Ising model on the Shastry–Sutherland lattice, with J₁, J₂, J₃, J₄, J₆ and J₇

The infinite Shastry–Sutherland lattice has sites (1,−2), (−2,−1), (2,1), (−1,2), repeated with periods (6,0) and (0,6), with metric R² = x² + y². Each site has a spin σ = ±1, and H = Σ J σᵢσⱼ, counting each pair once, with couplings labelled by symmetry class.

class | R² | example | pairs per site
1 | 8 | (4,−1) to (2,1) | 1/2
2 | 10 | (2,1) to (−1,2) | 2
3 | 20 | (−2,−1) to (2,1) | 1
4 | 32 | (1,−2) to (5,2) | 1/2
6 | 36 | (−4,1) to (2,1) | 2
7 | 58 | (−5,−2) to (2,1) | 2

Bound the ground-state energy per site, E₀, for (J₁, J₂, J₃, J₄, J₆, J₇) = (6, 1, 3, 2, 3, 6), (5, −4, 2, 1, 2, 1), (8, −6, 5, 1, 3, 3) and (10, 7, 5, −2, 1, −2).

With spatial averages C = ⟨σᵢσⱼ⟩, the energy per site is E = (1/2)J₁C₁ + 2J₂C₂ + J₃C₃ + (1/2)J₄C₄ + 2J₆C₆ + 2J₇C₇. An inequality that holds in every state of a small cluster can be averaged over all the cluster's symmetry images. That makes it a linear constraint on these moments in any configuration, periodic or not. Below, a, b, c, … are the values on a cluster's sites, in order, and brackets give the classes of their pairs. Each step adds a constraint that the last optimum violates, and minimizes E again. The steps were picked from a wider search, with the final certificate known.

For (6, 1, 3, 2, 3, 6), E = 3C₁ + 2C₂ + 3C₃ + C₄ + 6C₆ + 12C₇. Term by term, E ≥ −27 at the moments (C₁, C₂, C₃, C₄, C₆, C₇) = (−1, −1, −1, −1, −1, −1).
On the triangle a (1,−2), b (8,1), c (1,4) [ac in class 6; ab, bc in 7], ⟨(a+b+c)²⟩ = 3 + 2C₆ + 4C₇ ≥ 1, as the sum is odd, so L₁ = 1 + C₆ + 2C₇ ≥ 0. It was −2 at the last optimum; now linear programming gives E ≥ −15 at (−1, −1, −1, −1, −1, 0).
On the triangle a (−2,−1), b (2,1), c (5,2) [bc in 2; ab in 3; ac in 7], (a+b+c)² ≥ 1 gives L₂ = 1 + C₂ + C₃ + C₇ ≥ 0. It was −1; now E ≥ −13 at (−1, 0, −1, −1, −1, 0).
On (1,−2), (−1,2), (1,4) [bc in 1; ab in 3; ac in 6], (a+b+c)² ≥ 1 gives L₃ = 1 + C₁ + C₃ + C₆ ≥ 0. It was −2; now E ≥ −11 at (−1, −1, 1/3, −1, −1/3, −1/3).
On (1,−2), (5,2), (−2,5) [ab in 4; ac, bc in 7], (a+b+c)² ≥ 1 gives L₄ = 1 + C₄ + 2C₇ ≥ 0. It was −2/3; now E ≥ −31/3 at (−1, −1, 1/3, −1/3, −1/3, −1/3).
On (2,1), (−1,2), (1,4) [bc in 1; ab, ac in 2], (a+b+c)² ≥ 1 gives L₅ = 1 + C₁ + 2C₂ ≥ 0. It was −2; now E ≥ −29/3 at (−1, 0, −1/3, 1/3, 1/3, −2/3).
The certificate is E + 29/3 = (13/3)L₁ + (4/3)L₂ + (5/3)L₃ + L₄ + (1/3)L₅ + (1 + C₁), in which no term is negative. From above, a search of periodic cells suggests σ = −1 only where y ≡ 1, 2, 7 mod 9 (12-site cell). Per cell 6 of 6, 12 of 24, 8 of 12, 2 of 6, 8 of 24 and 20 of 24 pairs are antiparallel, which matches the optimum, so E₀ = −29/3.
Relative to the ordering energy (a uniformly random configuration’s energy minus this one’s), 29/3, the gap went 179%, 55%, 34%, 14%, 6.9%, 0, and dropping one constraint reopens it to 83% (L₁), 14% (L₂), 34% (L₃), 14% (L₄) or 6.9% (L₅). For general couplings the multipliers are (2J₆ + 2J₇ − J₃ − J₄)/3 on L₁, (2J₃ − J₄ − 4J₆ + 2J₇)/3 on L₂, (J₃ + J₄ + 4J₆ − 2J₇)/3 on L₃, J₄/2 on L₄, (6J₂ − 2J₃ + J₄ + 4J₆ − 2J₇)/6 on L₅ and (J₁ − 2J₂ − J₄ − 4J₆ + 2J₇)/2 on (1 + C₁). Varying J₆ alone, the proof holds for 5/2 ≤ J₆ ≤ 7/2.

For (5, −4, 2, 1, 2, 1), E = (5/2)C₁ − 8C₂ + 2C₃ + (1/2)C₄ + 4C₆ + 2C₇. With L₁ to L₅, E ≥ −13 at (−1, 1, 1, −1, −1, 0).
On (1,−2), (2,1), (1,4) [ab, bc in 2; ac in 6], (a−b+c)² ≥ 1 gives L₆ = 1 − 2C₂ + C₆ ≥ 0. It was −2; now E ≥ −10 at (−1, 1, −1, 1, 1, −1).
On the sites of L₅, (b+c−a)² ≥ 1 gives L₇ = 1 + C₁ − 2C₂ ≥ 0. It was −2; now E ≥ −7 at (0, 1/2, −1, 0, 0, −1/2).
On (1,−2), (2,1), (−1,2) [ab, bc in 2; ac in 3], (a−b+c)² ≥ 1 gives L₈ = 1 − 2C₂ + C₃ ≥ 0. It was −1; now E ≥ −19/3 at (−1/3, 1/3, −1/3, −1/3, −1/3, −1/3).
On a (1,−2), b (2,1), c (−1,2), d (5,2), e (1,4) [ce in 1; ab, bc, bd, be in 2; ac, de in 3; ad in 4; ae, cd in 6], ⟨(a−b+c+d+e)²⟩ = 5 + 2C₁ − 8C₂ + 4C₃ + 2C₄ + 4C₆ ≥ 1, so L₉ = 2 + C₁ − 4C₂ + 2C₃ + C₄ + 2C₆ ≥ 0. It was −4/3; now E ≥ −17/3 at (−1/3, 1/3, −1/3, 1, −1/3, −1/3).
On (1,−2), (2,1), (−2,5) [ab in 2; bc in 4; ac in 7], (a−b+c)² ≥ 1 gives L₁₀ = 1 − C₂ − C₄ + C₇ ≥ 0. It was −2/3; now E ≥ −11/2 at (−1/2, 1/4, 0, 1/2, −1/2, −1/4).
The certificate is E + 11/2 = (7/8)L₁ + (1/2)L₃ + (9/8)L₆ + (5/4)L₇ + (3/4)L₉ + (1/4)L₁₀. Take σ = −1 only where 2x + 3y ≡ 1, 5, 7, 11, 14, 16, 20, 22 mod 24 (16-site cell). Per cell 6 of 8, 12 of 32, 8 of 16, 2 of 8, 24 of 32 and 20 of 32 pairs are antiparallel, which matches the optimum, so E₀ = −11/2.
Relative to the ordering energy, 11/2, the gap went 136%, 82%, 27%, 15%, 3.0%, 0, and dropping one constraint reopens it to 13% (L₁), 9.1% (L₃), 15% (L₆), 18% (L₇), 15% (L₉) or 3.0% (L₁₀). The simpler choice of σ = −1 only where 3x + y ≡ 1, 11 mod 12 (8-site cell) has moments (−1, 0, 1, −1, −1, 0), so the certificate's nonzero term is L₁₀ = 2, and it lies (1/4)·2 = 1/2 above the lower bound.

For (8, −6, 5, 1, 3, 3), E = 4C₁ − 12C₂ + 5C₃ + (1/2)C₄ + 6C₆ + 6C₇. With L₁ to L₁₀, E ≥ −101/10 at (−3/5, 1/5, −3/5, 1/5, 1/5, −3/5).
On (4,−1), (−1,2), (1,4) [bc in 1; ab, ac in a further class 5, with R² = 34], (a+b+c)² ≥ 1 gives 1 + C₁ + 2C₅ ≥ 0. On a (1,−2), b (−2,−1), c (2,1), d (−1,2), e (1,4) [de in 1; ab, ac, bd, cd, ce in 2; ad, bc in 3; be in 5; ae in 6], ⟨(a−b−c+d+e)²⟩ = 5 + 2C₁ − 10C₂ + 4C₃ + 2C₆ − 2C₅ ≥ 1, so 2 + C₁ − 5C₂ + 2C₃ + C₆ − C₅ ≥ 0. Adding these two with weights 1 and 2 cancels C₅ and leaves L₁₁ = 5 + 3C₁ − 10C₂ + 4C₃ + 2C₆ ≥ 0. It was −4/5; now E ≥ −28/3 at (−2/3, 1/6, −1/3, 0, 0, −1/2).
The certificate is E + 28/3 = (35/12)L₁ + (1/3)L₃ + (1/12)L₄ + (3/8)L₇ + (5/12)L₉ + (23/24)L₁₁. Take σ = −1 only at (2,−5), (1,−2), (7,−2), (−2,−1), (10,−1), (2,1), (8,1), (−7,2), (−1,2), (7,4), (−2,5), (−1,8), with periods (6,12), (12,−12) (24-site cell). Per cell 10 of 12, 20 of 48, 16 of 24, 6 of 12, 24 of 48 and 36 of 48 pairs are antiparallel, which matches the optimum, so E₀ = −28/3.
Relative to the ordering energy, 28/3, the gap went 8.2%, 0, and dropping one constraint reopens it to 17% (L₁), 1.8% (L₃), 0.45% (L₄), 1.8% (L₇), 4.5% (L₉) or 8.2% (L₁₁). As C₁ = −2/3 − (1/6)L₁ + (2/3)L₃ + (1/6)L₄ + (3/4)L₇ − (1/6)L₉ − (1/12)L₁₁, any configuration within ε of E₀ has −2/3 − (2/5)ε ≤ C₁ ≤ −2/3 + 2ε.

For (10, 7, 5, −2, 1, −2), E = 5C₁ + 14C₂ + 5C₃ − C₄ + 2C₆ − 4C₇. With L₁ to L₁₁, E ≥ −21 at (1, −1, −1, 1, −1, 1).
On the sites of L₁, (a−b+c)² ≥ 1 gives L₁₂ = 1 + C₆ − 2C₇ ≥ 0. It was −2; now E ≥ −17 at (1, −1, −1, 1, 1, 1).
On the sites of L₈, (a+b+c)² ≥ 1 gives L₁₃ = 1 + 2C₂ + C₃ ≥ 0. It was −2; now E ≥ −13 at (−1, 0, −1, 1, 1, 1).
On (1,−2), (−1,2), (5,2) [ab in 3; ac in 4; bc in 6], (a+b−c)² ≥ 1 gives L₁₄ = 1 + C₃ − C₄ − C₆ ≥ 0. It was −2; now E ≥ −11 at (−1, 0, −1, −1, 1, 1).
On the sites of L₄, (a+b−c)² ≥ 1 gives L₁₅ = 1 + C₄ − 2C₇ ≥ 0. It was −2, but (−3/5, −1/5, −3/5, 1/5, 1/5, 3/5) still reaches −11.
On a (1,−2), b (−2,−1), c (2,1), d (−1,2), e (5,2), f (1,4), g (4,5), add these lines, whose means follow the arrows:
  df → C₁
  ab + bd + cd + cf + eg + fg → 6C₂
  ad + bc + cg + ef → 4C₃
  −ae → −C₄
  −(ag + be) → −2C₇
Over 2⁷ states the least sum is −4, so L₁₆ = 4 + C₁ + 6C₂ + 4C₃ − C₄ − 2C₇ ≥ 0. It was −8/5; now E ≥ −10 at (0, −1/2, 0, 1, −1, 0).
On the sites of L₉, ⟨(a+b+c+d+e)²⟩ = 5 + 2C₁ + 8C₂ + 4C₃ + 2C₄ + 4C₆ ≥ 1, so L₁₇ = 2 + C₁ + 4C₂ + 2C₃ + C₄ + 2C₆ ≥ 0. It was −1; now E ≥ −29/3 at (−1/3, −1/3, −1/15, 1, −3/5, 1/5).
On a (2,−5), b (1,−2), c (4,−1), d (2,1), e (8,1), f (−1,2), g (5,2), k (1,4), add:
  cd + fk → 2C₁
  ab + cg + df + dg + dk + eg → 6C₂
  ac + ce → 2C₃
  −bg → −C₄
  bk + fg → 2C₆
  −(af + ag + be + ek) → −4C₇
Over 2⁸ states the least sum is −5, so L₁₈ = 5 + 2C₁ + 6C₂ + 2C₃ − C₄ + 2C₆ − 4C₇ ≥ 0. It was −4/5; now E ≥ −28/3 at (−2/3, −1/6, −1/3, 0, 0, 1/2).
The certificate is E + 28/3 = (1/3)L₃ + (11/4)L₅ + (1/3)L₁₂ + (5/6)L₁₆ + (1/4)L₁₇ + (5/12)L₁₈. Take σ = −1 only at (4,−7), (−1,−4), (7,−2), (4,−1), (10,−1), (−4,1), (2,1), (−1,2), (−5,4), (7,4), (2,7), (−1,8), with periods (6,12), (12,−12) (24-site cell). Per cell 10 of 12, 28 of 48, 16 of 24, 6 of 12, 24 of 48 and 12 of 48 pairs are antiparallel, which matches the optimum, so E₀ = −28/3.
Relative to the ordering energy, 28/3, the gap went 125%, 82%, 39%, 18%, 18%, 7.1%, 3.6%, 0, and dropping one constraint reopens it to 1.8% (L₃), 39% (L₅), 11% (L₁₆), 3.6% (L₁₇) or 3.6% (L₁₈). Dropping just L₁₂ costs nothing. For general couplings the multipliers are (J₁ − 2J₂ + J₃)/3 on L₃, (5J₁ − 2J₂ + 7J₄ − 20J₆ − 10J₇)/8 on L₅, (J₁ − 2J₂ + J₃ + 3J₄ − 6J₆ − 6J₇)/3 on L₁₂, (J₁ − 2J₂ + 4J₃ + 3J₄ − 12J₆ − 6J₇)/12 on L₁₆, (2J₂ + J₄ + 4J₆ + 2J₇ − J₁)/8 on L₁₇ and (10J₂ + 36J₆ + 18J₇ − 5J₁ − 8J₃ − 15J₄)/24 on L₁₈. Varying J₂ alone, the proof holds for 6 ≤ J₂ ≤ 15/2. Below 6 the structure is beaten by σ = −1 only where y ≡ 1, 2, 5, 8, 13, 16 mod 18 (12-site cell), with moments (−1, 0, −1/3, 1/3, 1/3, 2/3). Above 15/2 it is beaten by σ = −1 only where y ≡ 1, 5, 8, 10 mod 12 (8-site cell), with moments (0, −1/2, 0, 0, 0, 1/2).

The searches whose results were kept took 0.7 s.